Second-order bounds on the inverse-distance sum at Al in quartet AlP⁺

AlP⁺ has a bond of 2.50 Å, with z pointing from Al to P. Ĥ is the Coulomb Hamiltonian of 7 electrons (20 more are frozen) in 8 orbitals: 7σ² 8σ² 9σ¹ 3π² of Hartree–Fock (ROHF) in cc-pVTZ, and the 3 virtual combinations closest to the STO-3G space. Its rounded integrals define a finite-basis problem, not the continuum one. Energies are in Eh, with totals counted from E(ROHF) = −582.387 Eh. The spin-averaged Fock levels are 7σ −0.949 (91% on P), 8σ −0.633 (82% on Al), 9σ −0.391 (69% on P), 3π −0.382 (97% on P), 4π 0.016 (97% on Al) and 10σ 0.138 (77% on Al). Percentages are uncertified weights of orbitals on atoms and, below, of vectors in excitations i → a of the ROHF determinant (only the largest are listed).

ψ is the lowest of 352 ⁴A₂ states (in C₂v), and A is the inverse-distance sum at Al, Σ1/r over the active electrons, with r measured from the Al nucleus (in a₀⁻¹). Operators are projected on these states. Enclose ⟨A⟩ in ψ with a width quadratic in the error of the trial states φ: Ritz vectors in the Hartree–Fock determinant's Krylov spaces. A sharp floor under the second level may be used. Bounds are rounded outwards. Widths are taken from the printed bounds; other table entries, intermediate steps and diagnostics use unrounded values.

As exceptions, shares of the width and ratios quoted in the text come from the printed numbers. The bound s on the sine of φ's angle to ψ is rounded up.

The one-electron matrix of A has the rounded eigenvalues 0.17, 0.208 (×2), 0.272, 0.533, 0.666, 0.672 (×2). Filling the unrounded ones from either end with 5 up spins and 2 down spins gives A₋ = 1.76 ≤ A ≤ A₊ = 4.16. The second ⁴A₂ level (83% 8σ → 9σ), rounded down, is β = 0.106. A verified Cholesky factorization of Ĥ − β plus a rank-one term proves that only ψ lies below it (this step needs the whole matrix, and is not timed below). Let E and a be the means in φ, r = (Ĥ − E)φ, σ = ‖r‖ and f = (A − a)φ. By Temple and Eckart, the sine of φ's angle to ψ is at most s = σ/√(σ² + (β − E)²).

For x ⊥ φ, subtracting [Ĥ, |x⟩⟨φ| − |φ⟩⟨x|] from A leaves ⟨A⟩ unchanged since ψ is an eigenstate (the hypervirial theorem). In φ, the mean becomes a′ = a − 2⟨r, x⟩ and the spread ρ = ‖f − Kx‖, where K is Ĥ − E projected off φ. Splitting ψ along and across φ then puts ⟨A⟩ between a′ ∓ 2sρ + s²(A∓ − a′ ∓ 2σ‖x‖), and solving Kx ≈ f removes the term linear in s.

Krylov 8 has E = −0.0357 and σ = 0.007309, so s = 0.007309/√(0.007309² + 0.1417²) ≈ 0.0516. It has a = 2.20047, ‖f‖ = 0.1937 and ⟨r, f⟩ = 0.000243. On f, K has mean 0.52280 and root mean square 0.55031, so the best multiple is x = (0.52280/0.55031²) f = 1.73 f, with ρ = 0.1937×√(1 − (0.52280/0.55031)²) ≈ 0.0605. With x minimizing ρ among m vectors f, Kf, …:
m | ms | ρ | ‖x‖ | a′ | 2sρ | lower | upper
0 | – | 0.194 | 0 | 2.20047 | 0.0200 | 2.179 | 2.226
1 | 1 | 0.0605 | 0.334 | 2.19963 | 0.00623 | 2.192 | 2.212
2 | 5 | 0.0484 | 0.358 | 2.19958 | 0.00499 | 2.193 | 2.210
4 | 10 | 0.0231 | 0.414 | 2.19914 | 0.00238 | 2.195 | 2.207
8 | 14 | 0.00688 | 0.462 | 2.19871 | 0.000709 | 2.1968 | 2.2047
16 | 20 | 0.000124 | 0.475 | 2.19859 | 1.28×10⁻⁵ | 2.1973 | 2.2039

At m = 16 the bounds are 2.19859 − 1.28×10⁻⁵ − 0.00266×(0.439 + 0.0069) and 2.19859 + 1.28×10⁻⁵ + 0.00266×(1.961 + 0.0069). The two terms in ρ are then 0.39% of the width, against 85% at m = 0. The last x is 49% 8σ → 9σ, 17% 9σ → 10σ and 11% 3π → 4π, and its largest contributions to a′ − a are −0.0015 (8σ → 9σ), −0.00025 (7σ → 9σ) and 0.00021 (9σ → 10σ).

Diagonalization gives 2.19858, from which these errors are counted. Each row uses the first m within 15% of its best width (before clipping to A's range), and the last column divides its width by 0.0126, the distance from ROHF's 2.1860 to the uncertified true 2.1986 (A₋ or A₊ marks a bound no better than that):
φ | dimension | σ | s | error of a | of the last a′ | width at m = 0 | m used | lower | upper | relative width
ROHF | 1 | 0.166 | 0.844 | −0.013 | −0.013 | 2.2 | 1 | A₋ | 3.9 | 170
Krylov 2 | 2 | 0.0616 | 0.408 | −0.0025 | −0.0017 | 0.72 | 4 | 2.09 | 2.56 | 37
Krylov 4 | 4 | 0.0187 | 0.132 | 0.0014 | −0.00013 | 0.15 | 8 | 2.189 | 2.236 | 3.7
Krylov 6 | 6 | 0.0112 | 0.0793 | 0.0023 | 4.1×10⁻⁵ | 0.077 | 16 | 2.195 | 2.212 | 1.3
Krylov 8 | 8 | 0.00731 | 0.0516 | 0.0019 | 1.1×10⁻⁵ | 0.047 | 16 | 2.1973 | 2.2039 | 0.52
Krylov 12 | 12 | 0.00197 | 0.0140 | 0.00034 | −1.5×10⁻⁶ | 0.012 | 16 | 2.19849 | 2.19897 | 0.038

From Krylov 2 to Krylov 12, s falls 29-fold, the plain width 60-fold and the corrected one 980-fold. The ROHF value, 2.186028, is first excluded by Krylov 4, and Krylov 12 proves that correlation in this space raises ⟨A⟩ by 0.01246 to 0.01295 a₀⁻¹. Of the uncertified shift, 0.0126, changes of occupation (chiefly 7σ −0.008, 8σ −0.068, 9σ +0.004, 4π +0.048 and 10σ +0.025) supply 0.0140. The other −0.0014 is off-diagonal, A_pq times the density matrix, with its largest terms from 8σ–9σ (2×0.0911×(−0.0640) ≈ −0.012), 9σ–10σ (2×0.122×0.0214 ≈ 0.0052) and 3π–4π (4×0.0517×0.0209 ≈ 0.0043).

Changing Al–P from 2.50 Å, with new orbitals, Krylov 12 gives:
Al–P | ROHF | range | s | m | ρ | a′ | lower | upper
2.20 Å | 2.318 | [1.91, 4.17] | 0.019 | 16 | 7.9×10⁻⁵ | 2.34321 | 2.34306 | 2.34384
2.90 Å | 2.031 | [1.61, 4.14] | 0.0041 | 16 | 7.2×10⁻⁵ | 2.041894 | 2.041886 | 2.041928
3.40 Å | 1.882 | [1.45, 4.11] | 0.0011 | 16 | 3.4×10⁻⁵ | 1.8919046 | 1.8919040 | 1.8919070
4.00 Å | 1.753 | [1.32, 4.09] | 0.00028 | 16 | 5.0×10⁻⁶ | 1.7629618 | 1.7629617 | 1.7629620

So ⟨A⟩ falls at each step from 2.20 Å to 4.00 Å.